Delsarte–Yudin and Cohn–Woo three-point bounds for 72 particles on the sphere S⁷ with the Gaussian core exp(−3r²)

N = 72 classical particles lie on the unit sphere in ℝ⁸, and r is the chord between two. The energy E sums exp(−3r²) over all 2556 pairs, and E₀ is its minimum.

Bounds are rounded outwards (lower ones down, upper ones up). The percentages that pairs and triples leave or close come from the printed bounds.

With t = x·y = 1 − r²/2, a pair has f(t) = exp(6t − 6). The zonal polynomials of S⁷ are P₁ = t, P₂ = (8t² − 1)/7, P₃ = (10t³ − 3t)/7, P₄ = (40t⁴ − 20t² + 1)/21, P₅ = (56t⁵ − 40t³ + 5t)/21, … By the addition theorem, each structure factor S_k = 1 + (1/36) Σ_pairs P_k(t) is a sum of squares. For h = Σ c_k P_k,
E = 2592 c₀ − 36 h(1) + Σ_pairs (f − h) + 36 Σ_(k≥1) c_k S_k,
so E₀ ≥ 2592 c₀ − 36 h(1) if h ≤ f and c₁, c₂, … ≥ 0.

Where should h touch f? The uniform moments are ⟨t^j⟩ = 0, 1/8, 0, 3/80, 0, … If S₁ to S_m vanished, a particle's 71 partners would have Σ t^j = 72⟨t^j⟩ − 1 = −1, 8, −1, 17/10, −1, … up to j = m. Rule m, the Gauss or Radau quadrature for these sums, puts w partners at each root t of a polynomial. As f's derivatives are nonnegative, its Hermite interpolant there is an h ≤ f. Each has c_k ≥ 0, and proves E₀ ≥ 36 Σ w f. The last column is the rule's own 1 + Σ w P_(m+1)(t), which no real configuration can make negative. All entries are calculated from the unrounded t and w.
m | polynomial | t (w) | f(t) | lower bound | S_(m+1)
1 | 71t + 1 | −0.014 (71) | 0.002278 | 5.8 | −9.1
2 | (t + 1)(10t − 1) | −1 (7.36), 1/10 (63.64) | 6.144×10⁻⁶, 0.004517 | 10.3 | −9.0
3 | 9t² + t − 1 | −0.393 (31.14), 0.282 (39.86) | 0.0002338, 0.01349 | 19.61 | −1.3
4 | (t + 1)(10t² − 1) | −1 (1), −0.316 (35), 0.316 (35) | 6.144×10⁻⁶, 0.0003717, 0.01653 | 21.295 | 0
The rule for m = 5 is the same. Rule 4 has S₆ = 3.7, S₇ = 0, S₈ = 1.1, S₉ = 0, S₁₀ = 2.3, and nothing negative up to k = 18, so by duality those degrees add nothing.

For an explicit h of degree 4, round the nodes to −1, −0.3, −0.3, 0.3, 0.3 (doubled where h is tangent). Calculated unrounded and shown to 6 decimals, f's divided differences are
order 0: 0.000006, 0.00041, 0.00041, 0.014996, 0.014996
order 1: 0.000577, 0.002458, 0.02431, 0.089973
order 2: 0.002688, 0.036419, 0.10944
order 3: 0.025947, 0.121701
order 4: 0.073657
h = 0.000006 + 0.000577(t + 1) + 0.002688(t + 1)(t + 0.3) + 0.025947(t + 1)(t + 0.3)² + 0.073657(t + 1)(t + 0.3)²(t − 0.3)
= 0.001736 + 0.013357t + 0.059671t² + 0.121701t³ + 0.073657t⁴
= 0.011957 + 0.049867 P₁ + 0.084437 P₂ + 0.085191 P₃ + 0.03867 P₄.
Here f − h = (t + 1)(t + 0.3)²(t − 0.3)² f⁽⁵⁾(ξ)/120 ≥ 0, h(1) = 0.270122 and E₀ ≥ 21.26.

Could real particles follow rule 4? Call its shells A, B, C. The polynomials ℓ_a = Σ ℓ_ak P_k that are 1 on shell a and 0 on the others are 0.0278 + 0.9722 P₂, 0.4422 − 1.5811 P₁ − 2.0233 P₂, 0.53 + 1.5811 P₁ + 1.0511 P₂. Sums of their products would be uniform averages, so a pair in shell c, at t, would carry 72 Σ ℓ_ak ℓ_bk P_k(t)/n_k − ℓ_a(1)δ_bc − ℓ_b(1)δ_ac triangles with the other sides a and b, where n_k = 1, 8, 35 counts harmonics. The table uses the unrounded t and ℓ, and takes each triangle on one of its sides.
ab on c | Gram determinant | count
AA on A | −4 | 0
AB on A | −1.732 | 0
AC on A | −0.468 | 0
BB on A | −0.4 | 0
BC on A | 0 | 35
CC on A | −0.4 | 0
BB on B | 0.637 | 13.047
BC on B | 0.763 | 20.953
CC on B | 0.637 | 13.047
CC on C | 0.763 | 20.953
The counts aren't all integers.

For three distinct particles x, y, z let u = x·y, v = x·z, p = y·z − uv and q = (1 − u²)(1 − v²). The zonal polynomials of the azimuths about x become Q₀ = 1, Q₁ = p, Q₂ = (7p² − q)/6, Q₃ = (3p³ − pq)/2, Q₄ = (33p⁴ − 18p²q + q²)/16, Q₅ = (143p⁵ − 110p³q + 15pq²)/48, … Averaged over triples, M_k[i, j] = 70⟨u^i v^j Q_k⟩ + ⟨u^(i+j) (1 − u²)^k⟩ is positive semidefinite, by the same addition theorem, and the Gram determinant requires q ≥ p². A semidefinite program adds this up to total degree D, and interval arithmetic verifies its bound.
D | moments | nearest shells t (w) with w > 0.06, uncertified | lower bound | seconds
8 | 40 | −1 (1), −0.32 (35), 0.32 (35) | no gain | 0.4
10 | 66 | −1 (1), −0.32 (35), 0.32 (35) | no gain | 0.8
12 | 101 | −1 (1), −0.32 (35), 0.32 (35) | no gain | 1.4
14 | 146 | −1 (1), −0.32 (35), 0.32 (35) | no gain | 5.1

The best of 1000 numerical descents has, numerically, the same distances around every particle. Its pairs lie at t = −1 (×36), −5/14 (×504), −2/7 (×756), 2/7 (×756), 5/14 (×504), where f = 6.144×10⁻⁶, 0.0002908, 0.0004464, 0.01376, 0.02113. Its verified energy gives 21.295 ≤ E₀ ≤ 21.539. Random positions average 42.45, so the correlation energy (the amount that the upper bound saves) is 20.91. Pairs alone leave 1.2% of the correlation energy. Triples close 0% of that at D = 8, 0% at D = 10, 0% at D = 12 and 0% at D = 14, leaving 1.2%.